Choosing moments to bound the energy of an acyclic C₁₄H₁₆ non-Kekulé diradical in the extended Hubbard model

The molecule is C₁₄H₁₆, with the SMILES [CH2]C=CC(=CC=C(C=C)C=C)C([CH2])=C. Its 14 carbons, numbered in that order, have one π orbital each, and the 13 bonds are 1–2–…–9, 10–11, 12–13, 4–12, 7–10 and 12–14. The Hamiltonian is H = −t Σ hᵢⱼ + U Σ nᵢ↑nᵢ↓ + V Σ (nᵢ − 1)(nⱼ − 1), where hᵢⱼ = Σσ (c†ᵢσ cⱼσ + h.c.) hops along a bond. Here t = 1, U = 4 and V = 1.5 on the bonds, so energies are in units of t.

E₀ is the lowest energy of this finite lattice model with 14 π electrons. Which of nine families of constraints raise a lower bound on it most?

Bounds are rounded outwards (lower ones down, upper ones up). Unless stated otherwise, gaps and percentages come from the printed numbers.

The Hückel levels are ±2.175, ±1.932, ±1.414, ±1.126, ±1, ±0.518 and 0 (twice), so 14 free electrons leave an open shell, with two in the two orbitals at 0, at a total of −16.33. With the interaction, the best determinant found, which breaks spin symmetry with |n↑ − n↓| up to 0.80, gives E₀ ≤ −8.347, and a matrix-product state of bond dimension 200 gives E₀ ≤ −9.561. Their difference, 1.214, serves as the correlation energy.

A ground state makes the matrix ⟨A†B⟩ positive semidefinite for A, B in any list of operators, and has ⟨A†(Σnᵢ − 14)⟩ = 0, so the least ⟨H⟩ under these conditions is a lower bound. The first list has 1, cᵢσ, nᵢ, nᵢ↑nᵢ↓, cᵢ↑cᵢ↓, the spins Sᵢ and their adjoints. Averaging over spin rotations, particle–hole conjugation and the four permutations of the atoms that preserve H leaves 278 unknown moments, and the bound is −16.331, which up to rounding is no better than dropping the interaction. No state has the optimal moments found. They make atom 12 empty, single and double with probabilities p₀ = 0.000, p₁ = 1.000 and p₂ = 0.000, for which Cauchy–Schwarz limits √(⟨h₄,₁₂⟩² + ⟨h₁₂,₁₃⟩² + ⟨h₁₂,₁₄⟩²) to √(8p₁)(√p₀ + √p₂) = 0.00, yet they have √(0.724² + 1.313² + 1.313²) = 1.99.

At atom 4 the equations of motion are
  [c₄↑, H] = −c₃↑ − c₅↑ − c₁₂↑ + 4n₄↓c₄↑ + φc₄↑,
  [n₄↓c₄↑, H] = 4n₄↓c₄↑ + φn₄↓c₄↑ − (n₄↓c₃↑ − S⁻₄c₃↓ + c†₃↓c₄↑c₄↓) − (n₄↓c₅↑ − S⁻₄c₅↓ + c†₅↓c₄↑c₄↓) − (n₄↓c₁₂↑ − S⁻₄c₁₂↓ + c†₁₂↓c₄↑c₄↓),
where φ = 1.5(n₃ − 1) + 1.5(n₅ − 1) + 1.5(n₁₂ − 1) is the potential of the other atoms.
They suggest some of these nine candidates, each taken together with adjoints, spin-rotated images and i ↔ j:
- Hubbard operators: nᵢ↓cᵢ↑ on the 14 atoms
- bond hops: c†ᵢσ cⱼσ′ on the 13 bonds
- spin-dressed electrons: Sᶻᵢcⱼ↑ + S⁻ᵢcⱼ↓ on the 13 bonds
- pair-dressed holes: c†ⱼ↓cᵢ↑cᵢ↓ on the 13 bonds
- exchange operators: Sᵢ·Sⱼ on the 13 bonds
- spin twists: Sᵢ×Sⱼ on the 13 bonds
- distant spin dressings: Sᶻᵢcₖ↑ + S⁻ᵢcₖ↓ on the 15 pairs i, k two bonds apart
- distant charge dressings: nᵢcₖ↑ on the 15 pairs i, k two bonds apart
- two-site density matrices: ρ ⪰ 0 on the 13 bonds

Each round tries every candidate left. The table gives the share of the remaining gap that it closes, and the best is kept. A row ends when its family is kept. We stop after six rounds. Figures for sets whose bounds aren't printed use unrounded values.

candidate | round 1 | round 2 | round 3 | round 4 | round 5 | round 6
Hubbard operators | 39% | <0.1% | 1% | 7% | 12% | 28%
bond hops | 86%
spin-dressed electrons | 0% | 9%
pair-dressed holes | 27% | 1% | 28%
exchange operators | 0% | 0% | 0.1% | 0% | <0.1% | <0.1%
spin twists | 0% | 0% | 0.2% | 8% | 4% | 3%
distant spin dressings | 0% | <0.1% | 0.2% | 11%
distant charge dressings | 0% | 0% | 5% | 8% | 12%
two-site density matrices | 22% | 2% | 15% | 3% | 5% | 6%

round | added | moments | largest block | seconds for the kept set | E₀ ≥ | gap/correlation energy
1 | bond hops | 557 | 22 | 0.3 | −10.510 | 78%
2 | spin-dressed electrons | 735 | 31 | 0.5 | −10.426 | 71%
3 | pair-dressed holes | 1049 | 51 | 0.9 | −10.187 | 52%
4 | distant spin dressings | 1625 | 73 | 3.0 | −10.117 | 46%
5 | distant charge dressings | 2409 | 95 | 8.9 | −10.053 | 41%
6 | Hubbard operators | 2857 | 106 | 12 | −9.915 | 29%

The pair-dressed holes work together with the spin-dressed electrons: they raise the bound by 0.007 in round 2, but by 0.239 in round 3. Once the bond hops are in, the gain from Hubbard operators falls from 2.673 to under 0.001. Leaving one family out of the final set multiplies its gap by 3.4 (bond hops), 1.75 (spin-dressed electrons), 1.77 (pair-dressed holes), 1.25 (distant spin dressings), 1.39 (distant charge dressings) and 1.39 (Hubbard operators).

Here are some uncertified moments of the optima found, beside the symmetry-averaged trial state's. Some spin correlations are left out.

moment | round 1 | round 2 | round 6 | trial state
⟨n₁↑n₁↓⟩ | 0.104 | 0.103 | 0.105 | 0.108
⟨n₂↑n₂↓⟩ | 0.141 | 0.146 | 0.146 | 0.148
⟨n₃↑n₃↓⟩ | 0.133 | 0.147 | 0.140 | 0.137
⟨n₄↑n₄↓⟩ | 0.164 | 0.177 | 0.174 | 0.169
⟨n₅↑n₅↓⟩ | 0.141 | 0.154 | 0.147 | 0.143
⟨n₆↑n₆↓⟩ | 0.144 | 0.147 | 0.151 | 0.152
⟨n₇↑n₇↓⟩ | 0.157 | 0.171 | 0.166 | 0.159
⟨h₁₂⟩ | 1.395 | 1.390 | 1.391 | 1.457
⟨h₂₃⟩ | 1.016 | 1.018 | 0.973 | 0.889
⟨h₃₄⟩ | 1.183 | 1.181 | 1.145 | 1.167
⟨h₄₅⟩ | 1.073 | 1.062 | 1.007 | 0.967
⟨h₄,₁₂⟩ | 0.840 | 0.807 | 0.701 | 0.662
⟨h₅₆⟩ | 1.221 | 1.222 | 1.209 | 1.163
⟨h₆₇⟩ | 1.124 | 1.105 | 1.065 | 1.087
⟨S₁·S₂⟩ | – | −0.394 | −0.412 | −0.441
⟨S₂·S₃⟩ | – | −0.211 | −0.227 | −0.185
⟨S₃·S₄⟩ | – | −0.249 | −0.281 | −0.286
⟨S₄·S₅⟩ | – | −0.201 | −0.225 | −0.206
⟨S₄·S₁₂⟩ | – | −0.091 | −0.100 | −0.101
⟨S₅·S₆⟩ | – | −0.286 | −0.310 | −0.286

With the multipliers checked in interval arithmetic, the families kept give −9.915 ≤ E₀ ≤ −9.561. For other values of V, here is the bracket with the first list and Hubbard operators, and the share of it that one more family closes.

V | 0 | 0.5 | 1 | 2 | 4
E₀ ≤ | −7.432 | −8.031 | −8.728 | −10.609 | −27.357
E₀ ≥ | −8.696 | −9.977 | −11.588 | −16.391 | −33.038
bond hops | 11% | 47% | 66% | 80% | 83%
spin-dressed electrons | 55% | 31% | 16% | 4% | 3%
pair-dressed holes | 8% | 5% | 2% | 1% | 3%
exchange operators | 0% | 0% | 0% | 0% | 0%
spin twists | 0% | 0% | 0% | 0% | 0%
distant spin dressings | 31% | 20% | 13% | 4% | 2%
distant charge dressings | 5% | 31% | 47% | 64% | 79%
two-site density matrices | 0% | 8% | 12% | 18% | 10%